The ground-state spin of spins 3/2 on a 14-site fragment of the kagome lattice

All 14 sites have spin s = 3/2. H = Σ J Sᵢ·Sⱼ over 20 bonds:
J = 3 on 1–2, 1–3, 2–3, 4–7, 5–8, 7–9, 8–10, 12–13, 12–14, 13–14
J = 1 on 3–4, 3–5, 4–5, 5–6, 6–8, 8–11, 9–10, 9–12, 10–11, 10–12
Without diagonalizing, which total spin from 0 to 21 has the least energy E(S)? M is the total Sᶻ.

Bounds are rounded outwards (lower ones down, upper ones up). Differences and the percentage come from the printed bounds.

Lieb–Mattis fails on the loop 1–2–3–1, with its 3 antiferromagnetic bonds. A best collinear state turns 3, 7, 8, 12 down and frustrates 1–2, 4–5, 5–6, 9–10, 10–11, 13–14, for an energy −90 + 2×22.5 = −45 and |M| = 9. Others tie with it at |M| = 0, 3 and 6. A matrix-product state certifies E(2) ≤ −75.124. Any sector with a lower bound above that is out.

Split H − 4.5M into solvable pieces, whose minima add up to a lower bound. S(A) sums the spins on the sites A, and a ⊗ b → c gives the sizes of two spins and of their sum. M′ is a piece's own M:
  1.4 S₄·S₇ − 1.4M′ is least at 3/2 ⊗ 3/2 → 0: 1.4×(−3.75) − 1.4×0 = −5.25; likewise S₇·S₉
  0.2 S₅·S₆ − 0.6M′ is least at 3/2 ⊗ 3/2 → 2: 0.2×(−0.75) − 0.6×2 = −1.35; likewise S₁₀·S₁₁
  1.6 S₇·S(4,9) − 1.7M′ is least at 3/2 ⊗ 3 → 3/2: 1.6×(−6) − 1.7×(3/2) = −12.15
  2 S₈·S(5,10) is least at 3/2 ⊗ 3 → 3/2: 2×(−6) = −12
  0.2 S₈·S(5,6,10,11) − 0.5M′ is least at 3/2 ⊗ 6 → 9/2: 0.2×(−10.5) − 0.5×(9/2) = −4.35
  1.5 S(1,2,3)² − 4.5M′ is least at spin 1/2: 1.5×0.75 − 4.5×(1/2) = −1.125; likewise S(12,13,14)²
  0.5 S(3,4,5)² − 1.4M′ is least at spin 1/2: 0.5×0.75 − 1.4×(1/2) = −0.325; likewise S(9,10,12)²
  0.4 S(5,6,8)² − 2M′ is least at spin 3/2: 0.4×3.75 − 2×(3/2) = −1.5; likewise S(8,10,11)²
Bonds in several pieces get their full J: 1.6 + 1.4 = 3 on 4–7; 0.8 + 0.2 = 1 on 5–6, 6–8; 2 + 0.8 + 0.2 = 3 on 5–8 (and bonds equivalent by symmetry). The pieces' fields total 4.5 on 1, 2, 13, 14; 4.5 + 1.4 = 5.9 on 3, 12; 1.7 + 2×1.4 = 4.5 on 4, 7, 9; 2 + 1.4 + 0.6 + 0.5 = 4.5 on 5, 10; 2 + 0.6 + 0.5 = 3.1 on 6, 11; 2×2 + 0.5 = 4.5 on 8. The field missing or in excess on single spins costs at most 4×1.4×(3/2) = 8.4. Subtract the squares' s(s+1) terms, 54. The sum is −2×5.25 − 2×1.35 − 12.15 − 12 − 4.35 − 2×1.125 − 2×0.325 − 2×1.5 − 8.4 − 54 = −110, so at M = S, E(S) ≥ −110 + 4.5S. That reaches −75.124 at S ≈ 7.75, and excludes S ≥ 8.

A moment bound minimizes ⟨H⟩ requiring only ⟨O†O⟩ ≥ 0 for spin polynomials O of a given degree (at degree 3, scalars and vectors on connected sites), and that S² acts as S(S+1) in the moments used. Optimality adds two facts about a sector's lowest state: ⟨[H, Sᵢ·Sⱼ×Sₖ]⟩ = 0, and ⟨[O, [H, O]]⟩ ≥ 0 for O = Σ c Sᵢ·Sⱼ. Certified bounds on E(S) (costs are for S = 2), with a dash where one wasn't run:
S | multiplets | degree 1 (37 moments, <0.1 s) ≥ | degree 2 (1303, 2 s) ≥ | + optimality (1303, 3 s) ≥ | + degree 3 (3964, 22 s) ≥ | trial ≤
0 | 679,172 | −91.171 | −77.108 | −76.934 | −76.459 | −75.098
1 | 1,933,204 | −91.251 | −77.219 | −77.066 | −76.549 | −75.089
2 | 2,899,806 | −91.251 | −77.295 | −77.147 | −76.601 | −75.124
3 | 3,464,006 | −91.251 | −77.261 | −77.093 | −76.571 | −75.108
4 | 3,599,946 | −91.251 | −76.431 | −76.266 | −75.695 | −74.329
5 | 3,365,362 | −91.138 | −74.977 | – | – | –
6 | 2,874,456 | −90.464 | −72.966 | – | – | –
7 | 2,260,856 | −89.179 | −70.354 | – | – | –
The spins not listed are already excluded.

Degree 1 removes none; degree 2 removes S = 5, 6 and 7; optimality removes none; degree 3 removes none. E(2) is enclosed to 1.477 (2.0% of 75.124). The bounds don't decide among S = 0 to 4. The trial energy for S = 3 is 0.016 above that for 2, and E(3) is enclosed to 1.463.

Uncertified mean ⟨Sᶻᵢ⟩ at M = S = 2 in the last relaxation (trial state in brackets): 0.07 (−0.06) on {1,2,13,14}, −0.14 (0.19) on {3,12}, 0.64 (0.04) on {4,9}, −0.46 (−0.39) on {5,10}, 0.98 (1.26) on {6,11}, −0.51 (−0.06) on {7}, 0.21 (0.10) on {8}. Over all sites they add up to M, apart from rounding.